A quantum dot of 22 unit cubes in three layers

Layer 1:
· · · A ·
B C D E F
G H I J K

Layer 2:
· · · · ·
L M N O P
Q R S T U

Layer 3:
· · · · ·
· · · · ·
V · · · ·

Layers are stacked along z, with x to the right and y up the page. Bound the lowest eigenvalue λ of the continuum −∇² in the union of A to V, with ψ = 0 on its surface. Where is the coarse lower bound's slack?

Bounds are rounded outwards (lower ones down, upper ones up). Gaps come from the printed bounds.

Enlarging the dot lowers λ, so the enclosing 5×3×3 box gives λ ≥ π²(1/25 + 1/9 + 1/9) ≥ 2.588. The ball of the same volume 22, with a radius just under 1.7383, lies lower too (Faber–Krahn), so λ ≥ π²/1.7383² ≥ 3.266. Along a wall-to-wall chord of length ℓ, the kinetic energy is at least π²/ℓ² per unit probability. Summed over the axis-parallel chords through a point, 1/ℓ² is 1/25 + 1/9 + 1/4 = 361/900 in E, G, J and Q; 1/25 + 1/4 + 1/4 = 27/50 in B, C, D, F, H, I, K, L, M, N, O, P, R, S, T and U; 1/9 + 1 + 1 = 19/9 in A and V. So λ ≥ 361π²/900 ≥ 3.958.

A plane section, which costs at least its own lowest level (certified separately), can replace two of the chords. Each cube then pays for its section and for the chord normal to it.

normal | sections and their lower bounds | a cheapest cube | λ ≥
x | AEJOT, BGLQV 4.69; CHMR, DINS, FKPU 4.93 | B: 4.69 + π²/25 | 5.08
y | GHIJKQRSTUV 2.84; BCDEFLMNOP 2.86; A 19.73 | J: 2.84 + π²/9 | 3.93
z | ABCDEFGHIJK 2.72; LMNOPQRSTU 2.86; V 19.73 | G: 2.72 + π²/9 | 3.81

The inscribed 5×2×2 box BCDEFGHIJKLMNOPQRSTU gives λ ≤ 27π²/50 ≤ 5.330. A better trial state mixes the normalized ground states of three boxes, each extended by zero: u₁ on BCDEFGHIJKLMNOPQRSTU (5×2×2, level 5.330), u₂ on AEJ (1×3×1, level 20.84) and u₃ on GQV (1×1×3, level 20.84). Where they overlap, (∫uᵢuⱼ, ∫∇uᵢ·∇uⱼ) is (0.221, 0.879) for u₁u₂; (0.0847, 0.336) for u₁u₃. These are rounded to the safe side, and ψ = 100u₁ + 2u₂ + u₃ has ∫ψ² ≥ 10110.34 and ∫|∇ψ|² ≤ 53823, so λ ≤ 5.324.

Hersch's method gives each shared face its own number p, and adds p∫ψ² over that face to the energy on one side and −p∫ψ² on the other, which changes nothing in total. Each cube then separates into intervals with these Robin coefficients at their ends (∞ at walls), and λ is at least the lowest cube's level. The table gives each interval's two coefficients and its ground state, with rounded constants and coordinates measured within the cube, and adds up the exact levels, each rounded down.

cube | x ends: ground state | y | z | level ≥
A | (∞, ∞): sin(πx) | (−3.81, ∞): sinh(3.81(1−y)) | (∞, ∞): sin(πz) | 9.869 − 14.488 + 9.869 = 5.250
B | (∞, −0.86): sin(0.639x) | (0.02, ∞): sin(1.58(1−y)) | (∞, −0.06): sin(1.53z) | 0.408 + 2.507 + 2.345 = 5.260
C | (0.86, −0.23): cos(0.596x − 0.96) | (−0.01, ∞): sin(1.56(1−y)) | (∞, −0.01): sin(1.56z) | 0.355 + 2.447 + 2.447 = 5.249
D | (0.23, −0.03): cos(0.425x − 0.50) | (0.04, ∞): sin(1.60(1−y)) | (∞, 0.03): sin(1.59z) | 0.180 + 2.546 + 2.527 = 5.253
E | (0.03, 1.02): cos(0.888x − 0.034) | (0.03, 3.81): sin(1.27(1−y) + 0.32) | (∞, 0.2): sin(1.69z) | 0.788 + 1.618 + 2.851 = 5.257
F | (−1.02, ∞): sinh(0.245(1−x)) | (0.12, ∞): sin(1.64(1−y)) | (∞, 0.07): sin(1.61z) | −0.061 + 2.701 + 2.605 = 5.245
G | (∞, −0.88): sin(0.593x) | (∞, −0.02): sin(1.56y) | (∞, 0.01): sin(1.58z) | 0.351 + 2.427 + 2.487 = 5.265
H | (0.88, −0.24): cos(0.593x − 0.98) | (∞, 0.01): sin(1.58y) | (∞, −0.03): sin(1.55z) | 0.351 + 2.487 + 2.407 = 5.245
I | (0.24, 0.17): cos(0.629x − 0.36) | (∞, −0.04): sin(1.54y) | (∞, 0): sin(πz/2) | 0.395 + 2.386 + 2.467 = 5.248
J | (−0.17, 0.81): cos(0.642x + 0.26) | (∞, −0.03): sin(1.55y) | (∞, −0.02): sin(1.56z) | 0.411 + 2.407 + 2.427 = 5.245
K | (−0.81, ∞): sin(0.741(1−x)) | (∞, −0.12): sin(1.49y) | (∞, 0.01): sin(1.58z) | 0.548 + 2.221 + 2.487 = 5.256
L | (∞, −0.81): sin(0.741x) | (−0.17, ∞): sin(1.45(1−y)) | (0.06, ∞): sin(1.61(1−z)) | 0.548 + 2.115 + 2.585 = 5.248
M | (0.81, −0.24): cos(0.561x − 0.97) | (−0.01, ∞): sin(1.56(1−y)) | (0.01, ∞): sin(1.58(1−z)) | 0.314 + 2.447 + 2.487 = 5.248
N | (0.24, 0.09): cos(0.562x − 0.40) | (0.03, ∞): sin(1.59(1−y)) | (−0.03, ∞): sin(1.55(1−z)) | 0.316 + 2.527 + 2.407 = 5.250
O | (−0.09, 0.88): cos(0.747x + 0.12) | (0.09, ∞): sin(1.63(1−y)) | (−0.2, ∞): sin(1.43(1−z)) | 0.558 + 2.644 + 2.050 = 5.252
P | (−0.88, ∞): sin(0.593(1−x)) | (0.06, ∞): sin(1.61(1−y)) | (−0.07, ∞): sin(1.52(1−z)) | 0.351 + 2.585 + 2.325 = 5.261
Q | (∞, −0.68): sin(0.949x) | (∞, 0.17): sin(1.67y) | (−0.01, 3.81): sin(1.25(1−z) + 0.32) | 0.900 + 2.795 + 1.553 = 5.248
R | (0.68, −0.24): cos(0.491x − 0.95) | (∞, 0.01): sin(1.58y) | (0.03, ∞): sin(1.59(1−z)) | 0.240 + 2.487 + 2.527 = 5.254
S | (0.24, 0.15): cos(0.613x − 0.37) | (∞, −0.03): sin(1.55y) | (0, ∞): cos(πz/2) | 0.375 + 2.407 + 2.467 = 5.249
T | (−0.15, 0.84): cos(0.675x + 0.22) | (∞, −0.09): sin(1.51y) | (0.02, ∞): sin(1.58(1−z)) | 0.455 + 2.284 + 2.507 = 5.246
U | (−0.84, ∞): sin(0.682(1−x)) | (∞, −0.06): sin(1.53y) | (−0.01, ∞): sin(1.56(1−z)) | 0.464 + 2.345 + 2.447 = 5.256
V | (∞, ∞): sin(πx) | (∞, ∞): sin(πy) | (−3.81, ∞): sinh(3.81(1−z)) | 9.869 + 9.869 − 14.488 = 5.250

Hence λ ≥ 5.245, set by F, H and J, which beats the planes' 5.08. Subdividing tightens this. Each row below uses the optimal p on its grid for the lower bound, and Rayleigh–Ritz with piecewise triquadratic functions for the upper one. Graded parts grow as 1:3:5 from both ends.

parts per side | numbers p | functions | lower | upper | gap/upper | time
1 | 38 | 85 | 5.251 | 5.337 | 1.6% | 10 ms
2 equal | 416 | 1003 | 5.264 | 5.297 | 0.62% | 70 ms
4 equal | 3776 | 9559 | 5.276 | 5.291 | 0.28% | 0.8 s
4 graded | 3776 | 9559 | 5.2809 | 5.2904 | 0.18% | 0.9 s
6 graded | 13248 | 34115 | 5.2847 | 5.2894 | 0.089% | 15 s

With undivided cubes, the best p makes all 22 levels equal, and their Lagrange multipliers act as probabilities. On the best trial state the 22 inequalities have a total slack of 5.2894 − 5.251 ≈ 0.038. The shares, uncertified, are:

cube | multiplier | trial probability | slack
D | 9.6% | 9.6% | 3.5%
N | 9.4% | 9.5% | 0.4%
I | 9.3% | 9.4% | 0.2%
S | 9.2% | 9.4% | 0.2%
E | 8.4% | 7.5% | 66.8%
O | 7.2% | 6.9% | 3.7%
J | 6.6% | 6.7% | 0.2%
T | 6.7% | 6.6% | 0.4%
R | 5.9% | 6.1% | 0.8%
M, H (each) | 5.8% | 6.1% | 0.1%
C | 5.8% | 6.1% | <0.1%
F | 1.5% | 1.4% | 1.3%
P | 1.4% | 1.3% | 0.1%
K | 1.3% | 1.3% | 0.2%
U | 1.3% | 1.3% | <0.1%
Q | 1.3% | 1.2% | 12.7%
L | 1.1% | 1.2% | 0.5%
G | 1.1% | 1.1% | <0.1%
B | 1.1% | 1.1% | 0.1%
A | 0.2% | 0.1% | 7.2%
V | <0.1% | <0.1% | 1.5%